¹⁷N in the p1/2–s1/2–d5/2 shell model with pairing and quadrupole forces

¹⁷N is modelled as one proton and four neutrons outside an inert ¹²C core, in the finite basis of the orbits 0p1/2, 1s1/2 and 0d5/2 at ε = 0, 3.1 and 3.9 MeV. They interact only through isovector pairing of time-reversed states, with G = 0.6 MeV (so that a J = 0 pair in one orbit gains (j + ½)G), and the force −0.4 MeV·(r₁r₂/b²)² P₂(cos θ₁₂) between distinct nucleons, for oscillator orbitals of length b. Bound the ground-state energy E, the lowest of 302 levels.

After allowing for any numerical error, bounds are rounded outwards (lower ones down, upper ones up). Gaps come from the printed numbers, and each set of other percentages is rounded to sum to 100%.

Diagonal elements of the interaction V, in MeV:
p1/2–p1/2, J = 0, 1: −0.60, 0
p1/2–s1/2, J = 0, 1: 0, 0 (T = 0) and 0, 0 (T = 1)
p1/2–d5/2, J = 2, 3: 0, 0 (T = 0) and 0, 0 (T = 1)
s1/2–s1/2, J = 0, 1: −0.60, 0
s1/2–d5/2, J = 2, 3: 0.16, −0.80 (T = 0) and −0.16, 0.80 (T = 1)
d5/2–d5/2, J = 0…5: −2.92, −0.74, −0.11, 0.46, 0.56, −0.40
Between J = 0 pairs in p1/2, s1/2, d5/2, V ≈ [−0.60, −0.60, −1.04; −0.60, −0.60, −2.42; −1.04, −2.42, −2.92].

Average over all determinants of protons (p1/2)¹, neutrons (p1/2)² (s1/2)². Pair counts times means of the unrounded V, isospin 0 then 1, are 1.5·0 + 1.5·(−0.600) for p1/2–p1/2 and 1·(−0.600) for s1/2–s1/2, with a mean of 0 for the other 6 pairs. With Σε = 6.2, this centroid, which E can't exceed, is about 4.70.

H is the sum over 10 pairs of V + (ε₁ + ε₂)/4, whose lowest eigenvalues, with their (J, T), are at least −3.175 (0⁺, 1), −0.047 (0⁺, 1), −0.001 (1⁺, 0) and 0.297 (3⁺, 0). So E ≥ 10·(−3.175) ≥ −31.75. By Sasaki's bound one pair state holds at most (5 − 1)/2 = 2 pairs, so filling the multiplets gives E ≥ 6·(−3.175) + 4·(−0.047) ≥ −19.24.

Minimizing ⟨H⟩ over two-body density matrices that obey necessary conditions gives a lower bound. Coupled to good angular momentum, the matrix has 30 entries, with ⟨T²⟩ ≥ 15/4. D, Q and G require ⟨O†O⟩ ≥ 0 for O = aa, a†a† and a†a, and T1 and T2 require ⟨O†O + OO†⟩ ≥ 0 for a†a†a† and a†a†a, in blocks labelled by the rank, parity and isospin of O. Where a row's optimum clearly violates a block not yet imposed, one is named. The last row gives up isospin averaging, to fix exactly Z = 1 valence proton.
conditions | blocks, largest size | E ≥ | gap | violated eigenvalue | time
D | 16, 3 | −31.746 | 1063% | G(1⁺, 0): −0.95 | 20 ms
DQ | 32, 3 | −31.746 | 1063% | G(1⁺, 0): −0.95 | 30 ms
DG | 36, 3 | −0.675 | 72% | T2(1/2⁻, 1/2): −0.14 | 40 ms
DQG | 52, 3 | −0.675 | 72% | T2(1/2⁻, 1/2): −0.14 | 50 ms
+T1 | 75, 8 | −0.675 | 72% | T2(1/2⁻, 1/2): −0.14 | 90 ms
+T2 | 102, 24 | 0.103 | 47% | – | 0.2 s
+sharp Z | 110, 48 | 1.542 | 0.80% | – | 1 s
From above, Hartree–Fock (90 ms) gives 4.558 and diagonalization in the better parity sector (156 states, 20 ms) gives 1.567. So 1.542 ≤ E ≤ 1.567 MeV, with the lower bound from the +sharp Z row, whose own certificate isn't printed. Gaps to that upper bound are shares of 3.133 MeV, the trial state's gain below the centroid.

In the trial state, the DQG certificate's squares make up its gap of 2.242 MeV (G 93%, D 7%). Of its 20 G blocks, these matter most. Listed, from unrounded values, are the lowest eigenvalue at the DQ optimum, the MeV lost if the block is dropped, its squares' value in the trial state, and the main transitions in its leading square.
block | eigenvalue | loss | value | transitions
(1⁺, 0) | −0.95 | 4.8 | 0.82 | 91% d5/2→d5/2, 9% s1/2→s1/2
(3⁺, 0) | −0.82 | 0.45 | 0.002 | 65% d5/2→s1/2, 30% s1/2→d5/2, 5% d5/2→d5/2
(1⁻, 0) | −0.79 | 0.44 | 0.12 | 84% s1/2→p1/2, 16% p1/2→s1/2
(3⁻, 0) | −0.69 | 0.39 | 0.32 | 86% d5/2→p1/2, 14% p1/2→d5/2
(2⁻, 0) | −0.69 | 0.22 | 0.23 | 86% d5/2→p1/2, 14% p1/2→d5/2
(0⁻, 0) | −0.79 | 0.14 | 0.04 | 84% s1/2→p1/2, 16% p1/2→s1/2
(0⁺, 1) | 0.52 | 0.12 | 0.54 | 73% d5/2→d5/2, 16% s1/2→s1/2, 11% p1/2→p1/2
(2⁺, 0) | −0.82 | 0.12 | 0.002 | 65% d5/2→s1/2, 35% s1/2→d5/2

The orbits' occupations (uncertified), and the number of pairs in the fullest J = 0 isotriplet, with I the total spin:
optimum | p1/2 | s1/2 | d5/2 | pairs | ⟨I²⟩
DQ | 0.89 | 1.27 | 2.84 | 10.00 | −79.4
DQG | 1.99 | 1.24 | 1.77 | 2.05 | 0.0
+T1 | 1.99 | 1.24 | 1.77 | 2.05 | 0.0
+T2 | 2.61 | 0.87 | 1.52 | 2.01 | 0.02
Hartree–Fock | 3.00 | 1.31 | 0.69 | 1.50 | 4.4
diagonalization | 2.92 | 0.85 | 1.22 | 1.56 | 0.8
The +T2 optimum is still no state, as an odd number of nucleons has ⟨I²⟩ ≥ 3/4.

The lowest level of each of these spins, with the same H, has these two lower bounds and upper bound:
I | DQG | +T2, proton number fixed exactly | E ≤
1/2 | −0.66 | 1.54 | 1.57
3/2 | −0.46 | 1.98 | 5.28
5/2 | 0.05 | 2.81 | 4.37
7/2 | 1.00 | 4.10 | 6.69
9/2 | 2.72 | 5.87 | 7.24
11/2 | 4.97 | 8.19 | 10.31
13/2 | 7.77 | 11.17 | 11.24
Above the I = 1/2 level, I = 5/2 lies at 1.24 to 2.83, I = 3/2 lies at 0.41 to 3.74 and I = 7/2 lies at 2.53 to 5.15 MeV, and I = 9/2, 11/2 and 13/2 lie above it too.